Cutting planes from counting electrons and coupling spins: 7 electrons in 7 orbitals of H₂B···F···H with F 1.64 Å from B and 1.57 Å from H5

The reacting complex H₂B···F···H, with F 1.64 Å from B and 1.57 Å from H5, in a straight line. Bond lengths in Å: B–H3, B–H4 1.16. We keep 7 electrons in 7 delocalized ROHF/def2-SVP orbitals of the doublet, named by their main parts, and freeze the other 10. Filled in the mean field: 1 = σ(B–H3) + σ(B–H4), 2 = p(F), 3 = σ(B–H3) − σ(B–H4). Half filled: 4 = s(H5). Empty: 5 = p(B), 6 = σ*(B–H3) + σ*(B–H4), 7 = σ*(B–H3) − σ*(B–H4).

H = Σ h_pq E_pq + ½ Σ (pq|rs)(E_pq E_rs − δ_qr E_ps), where E_pq = a_p†a_q + b_p†b_q, and a and b annihilate up and down electrons. Our bounds are for this finite model, defined by these rounded integrals, with h_pq = h_qp, (pq|rs) = (qp|rs) = (rs|pq) and all others zero. Repulsion integrals under 2 were replaced by their mean field. All energies are in millihartree.
h11 = −2667, h22 = −2742, h33 = −2506, h44 = −1590, h55 = −2256, h66 = −1810, h77 = −1819, h14 = 2, h16 = −167, h25 = 49, h37 = −151, h46 = −4
(11|11) = 510, (11|22) = 237, (11|33) = 487, (11|44) = 145, (11|55) = 423, (11|66) = 493, (11|77) = 463, (22|22) = 852, (22|33) = 245, (22|44) = 312, (22|55) = 313, (22|66) = 232, (22|77) = 289, (33|33) = 492, (33|44) = 149, (33|55) = 403, (33|66) = 474, (33|77) = 474, (44|44) = 593, (44|55) = 169, (44|66) = 143, (44|77) = 163, (55|55) = 478, (55|66) = 412, (55|77) = 421, (66|66) = 506, (66|77) = 463, (77|77) = 497
(13|13) = 161, (15|15) = 55, (16|16) = 87, (17|17) = 49, (24|24) = 4, (25|25) = 30, (27|27) = 2, (35|35) = 17, (36|36) = 75, (37|37) = 92, (47|47) = 2, (56|56) = 45, (57|57) = 15, (67|67) = 106
(11|14) = −10, (11|16) = 35, (11|25) = 26, (11|46) = 3, (22|14) = 5, (22|16) = 23, (22|25) = −113, (22|37) = 49, (22|46) = −4, (33|14) = −7, (33|16) = 2, (33|25) = 24, (33|46) = 5, (44|14) = 9, (44|16) = 8, (44|25) = −28, (44|37) = 18, (44|46) = −5, (55|16) = 79, (55|25) = 25, (55|37) = 68, (55|46) = 3, (66|14) = −10, (66|16) = 19, (66|25) = 25, (66|37) = −20, (66|46) = 4, (77|14) = −3, (77|16) = 13, (77|25) = 21, (77|37) = 29, (77|46) = 5
(12|15) = 7, (12|56) = 6, (13|17) = −35, (13|34) = −3, (13|36) = −75, (13|47) = 10, (13|67) = 118, (14|37) = 5, (15|26) = 5, (15|45) = 4, (15|56) = 46, (16|25) = 7, (16|37) = 65, (16|46) = −4, (17|34) = 4, (17|36) = 52, (17|67) = −42, (23|35) = 2, (23|57) = 2, (25|37) = 4, (25|46) = 2, (26|56) = 5, (27|35) = 2, (27|57) = 3, (34|36) = 3, (34|67) = −3, (35|57) = 13, (36|47) = −4, (36|67) = −74, (37|46) = −2, (45|56) = 3, (47|67) = 8

How far can a lower bound on the energy E of the lowest doublet be raised by linear inequalities that can be derived by hand, with no new matrix conditions? The variational 2-RDM (two-electron reduced density matrix) lower bound, or bootstrap, is a semidefinite program. Its unknowns are the one- and two-body moments (expectation values), and it minimizes ⟨H⟩ under conditions that the true state meets. The moments that it finds, the minimizer, need not be those of any state. They can be taken real, and averaged over spin rotations and the changes of orbitals' signs that leave H unchanged. For an open shell, averaging over rotations makes the program smaller but the bound weaker. We start with the sum rules ⟨N⟩ = 7, ⟨E_pq N⟩ = 7⟨E_pq⟩ and ⟨S²⟩ = ¾, and with ⟨O†O⟩ ≥ 0 for every O that removes two electrons (the P condition), adds two (Q) or moves one (G). At each step we try several further conditions, and keep the cheapest that gains at least three quarters as much as the best.

For orbital 1, say, α1 = a1†a1, β1 = b1†b1, α1′ = 1 − α1, n1 = E11, m1 = 2 − n1, q1 = n1 − 1, S1 is its spin, and z1, s1 and d1 project on zero, single and double occupation. A configuration lists the number of electrons in each orbital. The upper bound comes from a trial state, here the lowest doublet eigenvector, at −10830.793. Its main configurations, with their weights rounded down, are 2221000 98.2%, 1211011 0.55%, 2201002 0.29%, 2201020 0.24%, 0221200 0.24%, 0221020 0.22%. Numbers are computed in floating point unless they are called proved. Proved bounds are rounded outwards. Unproved energies and gains can be off by 1 in their last digit, as we round them so that they add up. Working uses the printed numbers, an expectation value given without working uses the unrounded moments, and a 0 may be a small number rounded.

Step 1. P, Q and G give −10833.888, which leaves a gap of 3.095. We show a few of the moments, rounded, in units of 10⁻⁴. We mostly pick ones that differ a lot from the trial state's, or that a test below depends on.
moment | meaning | trial state | minimizer
d6 | orbital 6 doubly occupied | 47 | 64
n5 | electrons in p(B) | 64 | 130
q4 | excess electrons in s(H5) | 0 | −30
m2q4 | holes in p(F) times excess electrons in s(H5) | 0 | 45
q4n5 | excess electrons in s(H5) times electrons in p(B) | −1 | 36
S1·S4 | spin correlation of orbital 1 and s(H5) | 0 | −34
E51² | a pair from orbital 1 to p(B) | −986 | −1376
Against the trial state, the minimizer changes the terms of H that move no electrons by +2.93. Among the others, it saves most on moving a pair from orbital 1 to p(B) (−2.14), then a pair from orbital 1 to orbital 6 (−1.20), then a pair from orbital 3 to orbital 6 (−1.06).

To find the numbered tests, we scan thousands of simple inequalities at the minimizer, and pick a few that it breaks, favouring short ones with a large estimated gain.

(1) An orbital that is empty or doubly occupied acts as a spin ½ (Anderson's pseudospin), which adding a pair flips. W = ¼[(n4 − 1)(n5 − 1) − (E45² + E54²)] is a product of the pseudospins of s(H5) and p(B). It is ¼ or −¾ if neither is singly occupied, and otherwise 0. So W ≤ ¼(1 − s4).
⟨¼(1 − s4) − W⟩ = ⟨¼ + ¼ q4 − ¼ s4 − ¼ q4n5 + ½ E54²⟩ = 2500 + ¼(−30) − ¼(9970) − ¼(36) + ½(0) = −9, which is impossible. The trial state gives 0.2.

(2) X = α4 + β4 − β2′ takes integer values, so X(X − 1) ≥ 0.
⟨½X(X − 1)⟩ = ⟨β2′ − β2′α4 − β2′β4 + α4β4⟩ = 29 − 27 − 25 + 0 = −23, which is impossible. The trial state gives 0.3.

(3) The spin of orbital 7 can couple to orbital 6 only while that holds one electron, and S6·S7 is −¾ in a singlet and ¼ in a triplet. So S6·S7 ≥ −¾ s6.
⟨¾ s6 + S6·S7⟩ = ¾(38) + (−34) = −5.5, which is impossible. The trial state gives 1.9. Mixing in 5.5/7.4 ≈ 74% of the trial state would repair it, so alone it can close at most that much of the gap.

A triangle inequality says that the probabilities of an occupation pattern on three spin orbitals and of its opposite have a nonnegative sum.
A condition's cost is its number of Lagrange multipliers: one for an equation or inequality, and r(r + 1)/2 for each spin block with r rows, which makes 3724 for P, Q and G. Its gain is the rise in the bound when we add it and solve again.
condition | cost | gain
(1) alone | 1 | 0.087
(2) alone | 1 | 0.647
(3) alone | 1 | 0.020
(1) for every choice of orbitals | 42 | 0.130
(2) for every choice of orbitals | 42 | 0.688
(3) for every choice of orbitals | 42 | 0.032
all triangle inequalities | 728 | 0.783
We keep (2) alone, and the gap falls to 2.448.

Step 2. The unit is now 10⁻⁵.
moment | meaning | trial state | minimizer
z1 | orbital 1 empty | 530 | 766
m3q4 | holes in orbital 3 times excess electrons in s(H5) | 2 | 382
S1·S4 | spin correlation of orbital 1 and s(H5) | 0 | −686
S3·S4 | spin correlation of orbital 3 and s(H5) | 0 | 293
E61² | a pair from orbital 1 to orbital 6 | −9391 | −11045

(4) X = β1′ + α4 + β4 − α1′ − α3′ takes integer values, so X(X − 1) ≥ 0.
⟨½X(X − 1)⟩ = ⟨α1′ + α3′ − α1′β1′ + α1′α3′ − β1′α3′ − α1′α4 + β1′α4 − α1′β4 + β1′β4 − α3′α4 − α3′β4 + α4β4⟩ = 839 + 922 − 766 + 309 − 417 − 652 + 194 − 194 + 652 − 459 − 654 + 23 = −203, which is impossible. The trial state gives 15.2.

(5) W = S1·S3 − S1·S7 vanishes unless orbital 1 has an unpaired electron. If only orbital 3 has one too, W ≥ −¾, and if only 7 has, W ≥ −¼. If both have, W is 0 in the quartet and ±½√3 in the doublets. So, rounding down, W ≥ −⅞ s1.
⟨⅞ s1 + S1·S3 − S1·S7⟩ = ⅞(145) + (−162) − 69 ≈ −104, which is impossible. The trial state gives 43. So alone it can close at most 104/147 ≈ 71% of the gap.

(6) The spin of orbital 1 can't pair fully with p(F) and orbital 3 at once. They have spin j ≤ 1, and its product with a spin ½ is at least −(j + 1)/2. So S1·(S2 + S3) ≥ −s1.
⟨s1 + S1·S2 + S1·S3⟩ = 145 + (−42) + (−162) = −59, which is impossible. The trial state gives 155. So alone it can close at most 59/214 ≈ 28% of the gap.

condition | cost | gain
(4) alone | 1 | 0.054
(5) alone | 1 | 0.059
(6) alone | 1 | 0.026
(1) for every choice of orbitals | 42 | 0.017
(6) for every choice of orbitals | 105 | 0.050
(4) for every choice of orbitals | 210 | 0.062
(5) for every choice of orbitals | 210 | 0.105
all triangle inequalities | 728 | 0.136
The last addition has cut the gain of all triangle inequalities from 0.783 to 0.136. We keep (5) for every choice of orbitals, and the gap falls to 2.343.

Step 3. The unit is now 10⁻⁴.
moment | meaning | trial state | minimizer
q4 | excess electrons in s(H5) | 0 | −7
m2n7 | holes in p(F) times electrons in orbital 7 | 1 | 78
n5n6 | electrons in p(B) times electrons in orbital 6 | 2 | 85
q4n7 | excess electrons in s(H5) times electrons in orbital 7 | 0 | 31
E61² | a pair from orbital 1 to orbital 6 | −939 | −1089

(7) X = α4 + β4 − α7 takes integer values, so X(X − 1) ≥ 0.
⟨½X(X − 1)⟩ = ⟨α7 + α4β4 − α4α7 − β4α7⟩ = 69 + 2 − 46 − 39 = −14, which is impossible. The trial state gives 0.2.

(8) W = ¼[(n4 − 1)(n7 − 1) + (E47² + E74²)] is a product of the pseudospins of s(H5) and orbital 7. It is ¼ or −¾ if neither is singly occupied, and otherwise 0. So W ≤ ¼(1 − s4).
⟨¼(1 − s4) − W⟩ = ⟨¼ + ¼ q4 − ¼ s4 − ¼ q4n7 − ½ E74²⟩ = 2500 + ¼(−7) − ¼(9988) − ¼(31) − ½(−1) = −6, which is impossible. The trial state gives 0.1.

condition | cost | gain
(7) alone | 1 | 0.030
(8) alone | 1 | 0.017
(7) and (8) | 2 | 0.030
(7) for every choice of orbitals | 42 | 0.030
(8) for every choice of orbitals | 42 | 0.025
(4) for every choice of orbitals | 210 | 0.032
all triangle inequalities | 728 | 0.078
We keep all triangle inequalities, and the gap falls to 2.265.

In one more step we solve with 4 conditions, but the one that we would keep narrows the gap by under 1%. We stop without it.

Erdahl's T1 condition is ⟨O†O + OO†⟩ ≥ 0 for any sum O of products of three annihilators. The three-body terms cancel. T2 is like T1, but for products of a creator followed by two annihilators. T2′ extends T2 by letting each of its two squares add its own single annihilators, on any of the same orbitals, to O.
These three additions cost 939, and close 27% of the gap. Leaving out each addition in turn would lose 0.000, 0.047 and 0.078. So (2) could now be dropped. For comparison, P, Q and G would leave 0.668 with all of T1 at a cost of 6958, or 0.020 with all of T2′ at a cost of 74781. On top of all of T2′, our inequalities would add next to nothing.

For the member of the multiplet with Sz = S, which S₊ annihilates, instead of the average over rotations, P, Q and G alone would cost 10675 and leave an energy gap of 2.375.

For the conditions that we kept, the Lagrange multipliers write H as a constant plus terms with nonnegative expectation values (a sum-of-squares certificate, too long to print). Rounding them and the trial state, checking in exact arithmetic and rounding the result outwards proves −10833.059 ≤ E ≤ −10830.792.
Evaluating the certificate in the trial state shows where the remaining gap is, rounded so as to add up: 0.467 in P, 0.217 in Q, 1.465 in G, 0.007 in (2), 0.080 in (5) for every choice of orbitals and 0.029 in all triangle inequalities.